Completing the square for a cosh-type well in two-dimensional hyperbolic space

(a) A particle in two-dimensional hyperbolic space of curvature −1 has H = −∇² + V with V = 4 cosh²r − 20 sech⁴r (ħ²/2m = 1), where r is the distance from a fixed point. E₀ is its lowest energy. Bound E₀ from below by factorizing H, and from above by a trial state.
(b) As in (a), with V = 4 cosh²r − 36 sech⁴r.
(c) As in (a), with V = 4 cosh²r − 60 sech⁴r.

Bounds are rounded outwards (lower ones down, upper ones up). Gaps, and the percentages by which bounds miss, come from the rounded numbers as printed.

(a) The ground state has no node, so work among radial states. Here ∇²ψ = ψ″ + ψ′ coth r, with weight sinh r. Put y = sech²r ∈ (0, 1], so that y′ = −2y tanh r, tanh²r = 1 − y and V = 4/y − 20y².

For real W(r), integrating ‖ψ′ + Wψ‖² by parts gives H = A†A + U, with A = d/dr + W and U = V + div W − W², where div W = W′ + W coth r. As A†A ≥ 0, E₀ ≥ inf U, and a number lies under U if the difference can be written with no negative term.

With W = a tanh r, U = 4/y + a − a² + (a² + a)y − 20y², and inf U is largest near a = 5.68. For W = (17/3) tanh r,
  div W = 17/3 + 17y/3 and W² = 289/9 − 289y/9
  U = 4/y − 238/9 + 340y/9 − 20y²
  y(U + 14/3) = 4 − 196y/9 + 340y²/9 − 20y³ = (1 − y)[20(y − 4/9)² + 4/81] ≥ 0
so E₀ ≥ −14/3 > −4.6667.

Upper bound. The mean energy of any trial state is at least E₀. The state ψ = (sech r)^a has ⟨yⁿ⁺¹⟩/⟨yⁿ⟩ = (2a + 2n − 1)/(2a + 2n + 1), and kinetic energy 2a²/(2a + 1). So ⟨H⟩ = 2a²/(2a + 1) + 4(2a − 1)/(2a − 3) − 20(2a − 1)/(2a + 3), which has a minimum near a = 5.72, and a = 17/3 gives E₀ ≤ 578/111 + 124/25 − 620/43 < −4.2513.

So −4.6667 ≤ E₀ ≤ −4.2513, a gap of 3.6% of the zero-point energy (11.7). Numerically (uncertified) E₀ ≈ −4.25297. On the same scale the lower bound misses it by 3.5%, and the upper by 0.014%. In the numerical state, ⟨A†A⟩ makes up under 1% of E₀ + 14/3 and ⟨U + 14/3⟩ the rest.

(b) Put y = sech²r ∈ (0, 1], so that y′ = −2y tanh r, tanh²r = 1 − y and V = 4/y − 36y².

With W = a tanh r, U = 4/y + a − a² + (a² + a)y − 36y², and inf U is largest near a = 7.26. For W = (29/4) tanh r,
  div W = 29/4 + 29y/4 and W² = 841/16 − 841y/16
  U = 4/y − 725/16 + 957y/16 − 36y²
  y(U + 35/2) = 4 − 445y/16 + 957y²/16 − 36y³ = (1 − y)[36(y − 1/3)² + 3y/16] ≥ 0
so E₀ ≥ −35/2 = −17.5.

Upper bound. The state ψ = (sech r)^a has ⟨yⁿ⁺¹⟩/⟨yⁿ⟩ = (2a + 2n − 1)/(2a + 2n + 1), and kinetic energy 2a²/(2a + 1). So ⟨H⟩ = 2a²/(2a + 1) + 4(2a − 1)/(2a − 3) − 36(2a − 1)/(2a + 3), which has a minimum near a = 7.52, and a = 15/2 gives E₀ ≤ 225/32 + 14/3 − 28 = −1565/96 < −16.302.

So −17.500 ≤ E₀ ≤ −16.302, a gap of 7.6% of the zero-point energy (15.7). Numerically (uncertified) E₀ ≈ −16.3059. On the same scale the lower bound misses it by 7.6%, and the upper by 0.025%. In the numerical state, ⟨A†A⟩ makes up 1% of E₀ + 35/2 and ⟨U + 35/2⟩ the other 99%.

(c) Put y = sech²r ∈ (0, 1], so that y′ = −2y tanh r, tanh²r = 1 − y and V = 4/y − 60y².

With W = ay tanh r, U = 4/y − ay + (−a² + 3a − 60)y² + a²y³, and inf U is largest near a = 10.2. For W = 10y tanh r,
  div W = 30y² − 10y and W² = 100y² − 100y³
  U = 4/y − 10y − 130y² + 100y³
  y(U + 297/8) = 4 + 297y/8 − 10y² − 130y³ + 100y⁴ = (y − 11/12)²(15/4 + 160y/3 + 100y²) + (163/192 − 22y/27) ≥ 0
so E₀ ≥ −297/8 > −37.13.

Upper bound. The state ψ = (sech r)^a has ⟨yⁿ⁺¹⟩/⟨yⁿ⟩ = (2a + 2n − 1)/(2a + 2n + 1), and kinetic energy 2a²/(2a + 1). So ⟨H⟩ = 2a²/(2a + 1) + 4(2a − 1)/(2a − 3) − 60(2a − 1)/(2a + 3), which has a minimum near a = 9.80, and a = 10 gives E₀ ≤ 200/21 + 76/17 − 1140/23 < −35.57.

So −37.13 ≤ E₀ ≤ −35.57, a gap of 7.6% of the zero-point energy (20.4). Numerically (uncertified) E₀ ≈ −35.580. On the same scale the lower bound misses it by 7.6%, and the upper by 0.049%. In the numerical state, ⟨A†A⟩ makes up 21% of E₀ + 297/8 and ⟨U + 297/8⟩ the other 79%.